Temple and Schur bounds for Ni₃Cu as a butterfly

Site 1 is Cu²⁺ (s = 1/2); sites 2, 3, 4 are Ni²⁺ (s = 1). H = Σ J Sᵢ·Sⱼ over 5 bonds (model values, cm⁻¹):
J = 80 on 1–2
J = 40 on 1–3, 1–4
J = −10 on 2–4
J = −8 on 2–3
Bound E(S), the lowest energy of total spin S, and find the ground state's spin.

Bounds are rounded outwards (lower ones down, upper ones up), and the squared elements w and the terms of Schur's sum are rounded up. Errors and differences come from the printed numbers.

With S(…) summing spins, H is H₀ = −10 S₂·S(3,4) + 40 S₁·S(2,3,4) plus V = 40 S₁·S₂ + 2 S₂·S₃. If S(3,4) and S(2,3,4) have spins a and b, H₀ has Kambe's levels ε = 5 a(a+1) − 25 b(b+1) + 20 S(S+1) − 5. Piece by piece,
  2 S₂·S(1,3) ≥ −2×1×(3/2 + 1) = −5
  38 S₁·S₂ ≥ −38×(1/2)×(1 + 1) = −38
Pairs in several pieces get their full J: 38 + 2 = 40 on 1–2. So V ≥ −5 − 38 = −43.

By Weyl, a sector's nth level is at least its nth ε − 43; ρ is this bound for n = 2. Its first Kambe state has ⟨H⟩ = η ≥ E, where each bond of V adds J × projection factors × the dot product of the groups it joins. V's squared elements w to other states follow from 6j symbols, and only nonzero ones are listed. Temple gives E ≥ η − Σw/(ρ − η) if η < ρ. The Schur complement gives E ≥ L if L < ρ and Σ w/(ε − 43 − L) ≤ η − L.

S = 5/2, 3 multiplets: (a, b) = (2, 3) at ε = −100, (1, 2) at 30, (2, 2) at 50.
  η = −100 + 40×(1/3)×(−2) + 2×(1/2)×2 = −374/3, between −124.667 and −124.666, and ρ = −13.
  To (2, 2) at 50: w = 40²×7/18 < 622.3
  Temple: E ≥ −124.667 − 622.3/111.666 ≥ −130.24.
  Schur: L = −129.24 works, as 622.3/136.24 ≤ 4.568 ≤ 4.573.

S = 3/2, 5 multiplets: (a, b) = (1, 2) at ε = −70, (2, 2) at −50, (0, 1) at 20, (1, 1) at 30, …
  η = −70 + 40×(1/2)×(−3/2) + 2×(1/2) = −99, and ρ = −93.
  To (2, 2) at −50: w = 2²×3/4 = 3
  To (1, 1) at 30: w = 40²×5/16 = 500
  Temple: E ≥ −99 − 503/6 ≥ −182.84, worse than Weyl's −113.
  Schur: L = −104.71 works, as 3/11.71 + 500/91.71 ≤ 0.257 + 5.452 = 5.709 ≤ 5.71.

Diagonalization certifies −128.054 ≤ E(5/2) ≤ −128.053. Errors from that upper end, relative to η − E ≈ −124.666 + 128.053 = 3.387, with Schur and Ritz keeping the lowest Kambe states exactly:
  Weyl: ≥ −143 (441%)
  Temple: ≥ −130.24 (65%)
  1 state: ≥ −129.24 (35%), ≤ −124.666 (100%)
  2 states: ≥ −129.24 (35%), ≤ −124.666 (100%)
Second-order perturbation theory, −124.666 − 622.3/150 ≈ −128.81, is too low by 22% of η − E.

For other spins Weyl gives E(1/2) ≥ −83 from (0, 1), E(7/2) ≥ −3 from (2, 3). So S = 5/2 is lowest, by between −104.71 + 128.053 = 23.343 and −99 + 128.054 = 29.054 cm⁻¹.